Cutting planes from counting electrons and coupling spins: 6 electrons in 6 orbitals of TiClO⁺ with its Ti–Cl bond stretched to 3.10 Å

TiClO⁺, linear at the metal, with its Ti–Cl bond stretched from 2.18 to 3.10 Å. It lies along z. Bond lengths in Å: Ti–O 1.60. We keep 6 electrons in 6 localized RHF/def2-SVP orbitals, and freeze the other 40. Filled in the mean field: 1 = πx(Ti–O), 2 = σ(Ti–Cl), 3 = py(Cl). Empty: 4 = πx*(Ti–O), 5 = outer σ(Ti–Cl), 6 = outer dyz(Cl). Outer orbitals lie beyond the valence shells.

H = Σ h_pq E_pq + ½ Σ (pq|rs)(E_pq E_rs − δ_qr E_ps), where E_pq = a_p†a_q + b_p†b_q, and a and b annihilate up and down electrons. Our bounds are for this finite model, defined by these rounded integrals, with h_pq = h_qp, (pq|rs) = (qp|rs) = (rs|pq) and all others zero. All energies are in millihartree.
h11 = −2029, h22 = −2168, h33 = −2104, h44 = −1799, h55 = −1287, h66 = −1159, h14 = 11, h25 = 68, h36 = 91
(11|11) = 614, (11|22) = 153, (11|33) = 126, (11|44) = 455, (11|55) = 171, (11|66) = 125, (22|22) = 452, (22|33) = 408, (22|44) = 217, (22|55) = 383, (22|66) = 460, (33|33) = 510, (33|44) = 169, (33|55) = 422, (33|66) = 525, (44|44) = 558, (44|55) = 221, (44|66) = 171, (55|55) = 399, (55|66) = 450, (66|66) = 602
(14|14) = 135, (15|15) = 3, (23|23) = 28, (24|24) = 3, (25|25) = 54, (26|26) = 65, (34|34) = 1, (35|35) = 60, (36|36) = 87, (45|45) = 3, (56|56) = 22
(11|14) = −122, (11|25) = 13, (11|36) = −10, (22|14) = 34, (22|25) = −4, (22|36) = −47, (33|14) = 22, (33|25) = −56, (33|36) = −3, (44|14) = 54, (44|25) = 30, (44|36) = −17, (55|14) = 27, (55|25) = −41, (55|36) = −3, (66|14) = 23, (66|25) = −68, (66|36) = 4
(12|24) = 1, (14|25) = 10, (14|36) = −4, (15|24) = 1, (15|45) = 1, (23|26) = −26, (23|35) = −20, (23|56) = 11, (24|45) = 2, (25|36) = −21, (26|35) = 38, (26|56) = −25, (35|56) = −17

How far can a lower bound on the energy E of the lowest singlet be raised by linear inequalities that can be derived by hand, with no new matrix conditions? The variational 2-RDM (two-electron reduced density matrix) lower bound, or bootstrap, is a semidefinite program. Its unknowns are the one- and two-body moments (expectation values), and it minimizes ⟨H⟩ under conditions that the true state meets. The moments that it finds, the minimizer, need not be those of any state. They can be taken real, and averaged over spin rotations and the changes of orbitals' signs that leave H unchanged. We start with the sum rules ⟨N⟩ = 6, ⟨E_pq N⟩ = 6⟨E_pq⟩ and ⟨S²⟩ = 0, and with ⟨O†O⟩ ≥ 0 for every O that removes two electrons (the P condition), adds two (Q) or moves one (G). At each step we try several further conditions, and keep the cheapest that gains at least half as much as the best.

For orbital 1, say, α1 = a1†a1, β1 = b1†b1, α1′ = 1 − α1, n1 = E11, m1 = 2 − n1, S1 is its spin, and z1, s1 and d1 project on zero, single and double occupation. A configuration lists the number of electrons in each orbital. The upper bound comes from a truncated configuration-interaction (CI) trial state, here multireference CISD (up to two electrons moved from 222000, 022200 or 122100), at −8373.665. Its main configurations, with their weights rounded down, are 222000 94.7%, 022200 3.4%, 122100 1.1%, 211011 0.21%, 220002 0.14%, 220020 0.11%. We build several such states with the help of full CI, which is affordable here, and pick one with a small error. Full CI also guides the search, by showing how much is left to gain. Numbers are computed in floating point unless they are called proved. Proved bounds are rounded outwards. Unproved energies and gains can be off by 1 in their last digit, as we round them so that they add up. Working uses the printed numbers, an expectation value given without working uses the unrounded moments, and a 0 may be a small number rounded.

Step 1. P, Q and G give −8374.592, which leaves a gap of 0.927. We show a few of the moments, rounded, in units of 10⁻⁵. We mostly pick ones that differ a lot from the trial state's, or that a test below depends on.
moment | meaning | trial state | minimizer
d4 | πx*(Ti–O) doubly occupied | 3464 | 3459
d6 | outer dyz(Cl) doubly occupied | 218 | 281
m1m2 | holes in πx(Ti–O) times holes in σ(Ti–Cl) | 69 | 1294
m1n4 | holes in πx(Ti–O) times electrons in πx*(Ti–O) | 14986 | 15090
m2n4 | holes in σ(Ti–Cl) times electrons in πx*(Ti–O) | 72 | 1396
n5n6 | electrons in outer σ(Ti–Cl) times electrons in outer dyz(Cl) | 226 | 305
E62² | a pair from σ(Ti–Cl) to outer dyz(Cl) | −4967 | −6596
Against the trial state, the minimizer changes the terms of H that move no electrons by +0.88. Among the others, it saves most on moving a pair from σ(Ti–Cl) to outer dyz(Cl) (−1.06), then two electrons from σ(Ti–Cl) and py(Cl) to outer σ(Ti–Cl) and outer dyz(Cl) (−0.53), then a pair from py(Cl) to outer dyz(Cl) (−0.36).
With K = n4 + n5 + n6 electrons excited, ⟨K(K − 1)⟩/⟨K⟩ would be 1 for double excitations alone. It is 0.91 in the trial state and 1.17 in the minimizer, whose excitations come in larger bunches.

To find the numbered tests, we scan thousands of simple inequalities at the minimizer, and pick a few that it breaks, favouring short ones with a large estimated gain.

(1) X = n4 − m1, the electrons in πx(Ti–O) and πx*(Ti–O) less 2, takes integer values, so X² ≥ X.
⟨X⟩ = ⟨n4 − m1⟩ = 8296 − 8100 = 196
⟨X²⟩ = ⟨m1 + n4 + 2 z1 + 2 d4 − 2 m1n4⟩ = 8100 + 8296 + 2(3465) + 2(3459) − 2(15090) = 64
⟨½X(X − 1)⟩ = ½(64) − ½(196) = −66, which is impossible. The trial state gives 1.1.

(2) An orbital that is empty or doubly occupied acts as a spin ½ (Anderson's pseudospin), which adding a pair flips. W = ¼[(n5 − 1)(n6 − 1) + (E56² + E65²)] is a product of the pseudospins of outer σ(Ti–Cl) and outer dyz(Cl). It is ¼ or −¾ if neither is singly occupied, and otherwise 0. So W ≤ ¼(1 − s5).
⟨¼(1 − s5) − W⟩ = ⟨¼ n6 + ½ d5 − ¼ n5n6 − ½ E65²⟩ = ¼(674) + ½(185) − ¼(305) − ½(450) ≈ −40, which is impossible. The trial state gives 2.3.

(3) X = β2′ + α6 − β6 takes integer values, so X(X − 1) ≥ 0.
⟨½X(X − 1)⟩ = ⟨β6 + β2′α6 − β2′β6 − α6β6⟩ = 337 + 156 − 259 − 281 = −47, which is impossible. The trial state gives 14.7. Mixing in 47/61.7 ≈ 76% of the trial state would repair it, so alone it can close at most that much of the gap.

A condition's cost is its number of Lagrange multipliers: one for an equation or inequality, and r(r + 1)/2 for each spin block with r rows, which makes 2034 for P, Q and G. Its gain is the rise in the bound when we add it and solve again.
condition | cost | gain
(1) alone | 1 | 0.063
(2) alone | 1 | 0.063
(3) alone | 1 | 0.064
(1), (2) and (3) | 3 | 0.144
(1) for every choice of orbitals | 15 | 0.063
(2) for every choice of orbitals | 30 | 0.070
(3) for every choice of orbitals | 30 | 0.064
We keep (1), (2) and (3), and the gap falls to 0.783.

Step 2. The unit is now 10⁻⁴.
moment | meaning | trial state | minimizer
d6 | outer dyz(Cl) doubly occupied | 22 | 25
m1m2 | holes in πx(Ti–O) times holes in σ(Ti–Cl) | 7 | 120
m2n4 | holes in σ(Ti–Cl) times electrons in πx*(Ti–O) | 7 | 123
S5·S6 | spin correlation of outer σ(Ti–Cl) and outer dyz(Cl) | 5 | 7
E62E53 | electrons from σ(Ti–Cl) to outer dyz(Cl) and from py(Cl) to outer σ(Ti–Cl) | −903 | −971
⟨K(K − 1)⟩/⟨K⟩ is 1.16, against 0.91 in the trial state.

(4) The spin of outer σ(Ti–Cl) can couple to outer dyz(Cl) only while that holds one electron, and S5·S6 is −¾ in a singlet and ¼ in a triplet. So S5·S6 ≤ ¼ s6.
⟨¼ s6 − S5·S6⟩ = ¼(19) − 7 = −2.25, which is impossible. The trial state gives 1.1. So alone it can close at most 2.25/3.35 ≈ 67% of the gap.

(5) The spin of outer dyz(Cl) can't pair fully with σ(Ti–Cl) and py(Cl) at once. They have spin j ≤ 1, and its product with a spin ½ is at least −(j + 1)/2. So S6·(S2 + S3) ≥ −s6.
⟨s6 + S2·S6 + S3·S6⟩ = 19 + (−14) + (−8) = −3, which is impossible. The trial state gives 1.1. So alone it can close at most 3/4.1 ≈ 73% of the gap.

(6) W = S2·S6 − S5·S6 vanishes unless outer dyz(Cl) has an unpaired electron. If only orbital 2 has one too, W ≥ −¾, and if only 5 has, W ≥ −¼. If both have, W is 0 in the quartet and ±½√3 in the doublets. So, rounding down, W ≥ −⅞ s6.
⟨⅞ s6 + S2·S6 − S5·S6⟩ = ⅞(19) + (−14) − 7 ≈ −4.4, which is impossible. The trial state gives 0.5.

condition | cost | gain
(4) alone | 1 | 0.056
(5) alone | 1 | 0.032
(6) alone | 1 | 0.085
(4) for every choice of orbitals | 30 | 0.057
(5) for every choice of orbitals | 60 | 0.050
(6) for every choice of orbitals | 120 | 0.094
We keep (6) alone, and the gap falls to 0.698.

Step 3. The unit is now 10⁻⁵.
moment | meaning | trial state | minimizer
d5 | outer σ(Ti–Cl) doubly occupied | 205 | 225
m2n4 | holes in σ(Ti–Cl) times electrons in πx*(Ti–O) | 72 | 1181
n4n6 | electrons in πx*(Ti–O) times electrons in outer dyz(Cl) | 57 | 1027
S5·S6 | spin correlation of outer σ(Ti–Cl) and outer dyz(Cl) | 46 | 65
E62E53 | electrons from σ(Ti–Cl) to outer dyz(Cl) and from py(Cl) to outer σ(Ti–Cl) | −9029 | −9788
⟨K(K − 1)⟩/⟨K⟩ is 1.15, against 0.91 in the trial state.

(7) W = 3 S2·S6 − 5 S5·S6 vanishes unless outer dyz(Cl) has an unpaired electron. If only orbital 2 has one too, W ≥ −9/4, and if only 5 has, W ≥ −5/4. If both have, W is −½ in the quartet and −3 or 4 in the doublets. So W ≥ −3 s6.
⟨3 s6 + 3 S2·S6 − 5 S5·S6⟩ = 3(231) + 3(−137) − 5(65) = −43, which is impossible. The trial state gives 7.5. So alone it can close at most 43/50.5 ≈ 85% of the gap.

(8) X = α3′ + β4 − α6 takes integer values, so X(X − 1) ≥ 0.
⟨½X(X − 1)⟩ = ⟨α6 + α3′β4 − α3′α6 − β4α6⟩ = 349 + 31 − 258 − 276 = −154, which is impossible. The trial state gives 98. So alone it can close at most 154/252 ≈ 61% of the gap.

(9) The spin of outer σ(Ti–Cl) can't pair fully with σ(Ti–Cl) and py(Cl) at once. They have spin j ≤ 1. So S5·(S2 + S3) ≥ −s5.
⟨s5 + S2·S5 + S3·S5⟩ = 267 + (−114) + (−173) = −20, which is impossible. The trial state gives 16.4. So alone it can close at most 20/36.4 ≈ 55% of the gap.

A triangle inequality says that the probabilities of an occupation pattern on three spin orbitals and of its opposite have a nonnegative sum.
condition | cost | gain
(7) alone | 1 | 0.024
(8) alone | 1 | 0.010
(9) alone | 1 | 0.003
(4) alone | 1 | 0.005
(4) for every choice of orbitals | 30 | 0.005
(8) for every choice of orbitals | 60 | 0.041
(9) for every choice of orbitals | 60 | 0.008
(7) for every choice of orbitals | 120 | 0.034
all triangle inequalities | 440 | 0.069
The last addition has cut the gain of (4) from 0.056 to 0.005. We keep (8) for every choice of orbitals, and the gap falls to 0.657.

Step 4.
moment | meaning | trial state | minimizer
m1n5 | holes in πx(Ti–O) times electrons in outer σ(Ti–Cl) | 76 | 825
m2m3 | holes in σ(Ti–Cl) times holes in py(Cl) | 226 | 375
m2n4 | holes in σ(Ti–Cl) times electrons in πx*(Ti–O) | 72 | 1211
S2·S3 | spin correlation of σ(Ti–Cl) and py(Cl) | 46 | 69
E62E53 | electrons from σ(Ti–Cl) to outer dyz(Cl) and from py(Cl) to outer σ(Ti–Cl) | −9029 | −9583
Against the trial state, the minimizer changes the terms of H that move no electrons by +0.78. Among the others, it saves most on moving two electrons from σ(Ti–Cl) and py(Cl) to outer σ(Ti–Cl) and outer dyz(Cl) (−0.64), then a pair from σ(Ti–Cl) to outer dyz(Cl) (−0.27), then two electrons from πx(Ti–O) and σ(Ti–Cl) to πx*(Ti–O) and outer σ(Ti–Cl) (−0.26).
⟨K(K − 1)⟩/⟨K⟩ is 1.21, against 0.91 in the trial state.

(10) The spin of σ(Ti–Cl) can couple to py(Cl) only while that holds one electron. So S2·S3 ≤ ¼ s3.
⟨¼ s3 − S2·S3⟩ = ¼(227) − 69 = −12.25, which is impossible. The trial state gives 11. So alone it can close at most 12.25/23.25 ≈ 53% of the gap.

(11) X = α4 + β5 − α1′ takes integer values, so X(X − 1) ≥ 0.
⟨½X(X − 1)⟩ = ⟨α1′ − α1′α4 − α1′β5 + α4β5⟩ = 4044 − 4044 − 223 + 203 = −20, which is impossible. The trial state gives 0.3.

(12) W = ¼[(n2 − 1)(n3 − 1) + (E23² + E32²)] is a product of the pseudospins of σ(Ti–Cl) and py(Cl). It is ¼ or −¾ if neither is singly occupied, and otherwise 0. So W ≤ ¼(1 − s2).
⟨¼(1 − s2) − W⟩ = ⟨¼ m3 + ½ z2 − ¼ m2m3 − ½ E32²⟩ = ¼(802) + ½(172) − ¼(375) − ½(403) = −8.75, which is impossible. The trial state gives 13.4. So alone it can close at most 8.75/22.15 ≈ 40% of the gap.

condition | cost | gain
(10) alone | 1 | 0.007
(11) alone | 1 | 0.021
(12) alone | 1 | 0.004
(10), (11) and (12) | 3 | 0.030
(10) for every choice of orbitals | 30 | 0.008
(12) for every choice of orbitals | 30 | 0.004
(11) for every choice of orbitals | 60 | 0.024
(7) for every choice of orbitals | 120 | 0.034
all triangle inequalities | 440 | 0.028
We keep (11) alone, and the gap falls to 0.636.

Step 5.
moment | meaning | trial state | minimizer
m1m2 | holes in πx(Ti–O) times holes in σ(Ti–Cl) | 69 | 1077
m2n4 | holes in σ(Ti–Cl) times electrons in πx*(Ti–O) | 72 | 1208
S1·S2 | spin correlation of πx(Ti–O) and σ(Ti–Cl) | −3 | −49
S2·S3 | spin correlation of σ(Ti–Cl) and py(Cl) | 46 | 65
E62E53 | electrons from σ(Ti–Cl) to outer dyz(Cl) and from py(Cl) to outer σ(Ti–Cl) | −9029 | −9462
⟨K(K − 1)⟩/⟨K⟩ is 1.18, against 0.91 in the trial state.

(13) X = α1′ + α2′ − α4 takes integer values, so X(X − 1) ≥ 0.
⟨½X(X − 1)⟩ = ⟨α4 + α1′α2′ − α1′α4 − α2′α4⟩ = 4080 + 253 − 4043 − 310 = −20, which is impossible. The trial state gives 0.1.

(14) W = 3 S3·S5 − 5 S2·S3 vanishes unless py(Cl) has an unpaired electron. If only orbital 5 has one too, W ≥ −9/4, and if only 2 has, W ≥ −5/4. If both have, W is −½ in the quartet and −3 or 4 in the doublets. So W ≥ −3 s3.
⟨3 s3 + 3 S3·S5 − 5 S2·S3⟩ = 3(209) + 3(−161) − 5(65) = −181, which is impossible. The trial state gives 7.6.

condition | cost | gain
(13) alone | 1 | 0.007
(14) alone | 1 | 0.011
(13) and (14) | 2 | 0.011
(13) for every choice of orbitals | 20 | 0.007
(14) for every choice of orbitals | 120 | 0.021
(7) for every choice of orbitals | 120 | 0.021
all triangle inequalities | 440 | 0.007
We keep (14) alone, and the gap falls to 0.625.

Erdahl's T1 condition is ⟨O†O + OO†⟩ ≥ 0 for any sum O of products of three annihilators. The three-body terms cancel. T2 is like T1, but for products of a creator followed by two annihilators. T2′ extends T2 by letting each of its two squares add its own single annihilators, on any of the same orbitals, to O.
These five additions cost 66, and close 33% of the gap. Leaving out each addition in turn would lose 0.105, 0.055, 0.038, 0.021 and 0.011. For comparison, P, Q and G would leave 0.248 with all of T1 at a cost of 2695, or 0.060 with all of T2′ at a cost of 30201. On top of all of T2′, our inequalities would add next to nothing.

For the conditions that we kept, the Lagrange multipliers write H as a constant plus terms with nonnegative expectation values (a sum-of-squares certificate, too long to print). Rounding them and the trial state, checking in exact arithmetic and rounding the result outwards proves −8374.291 ≤ E ≤ −8373.664.
Evaluating the certificate in the trial state shows where the remaining gap is, rounded so as to add up: 0.198 in P, 0.058 in Q, 0.306 in G, 0.012 in (1), (2) and (3), 0.008 in (6), 0.042 in (8) for every choice of orbitals and 0.001 in (14). The other condition has under 0.001. Full CI gives −8373.720, so 0.055 of the gap is the trial state's own error.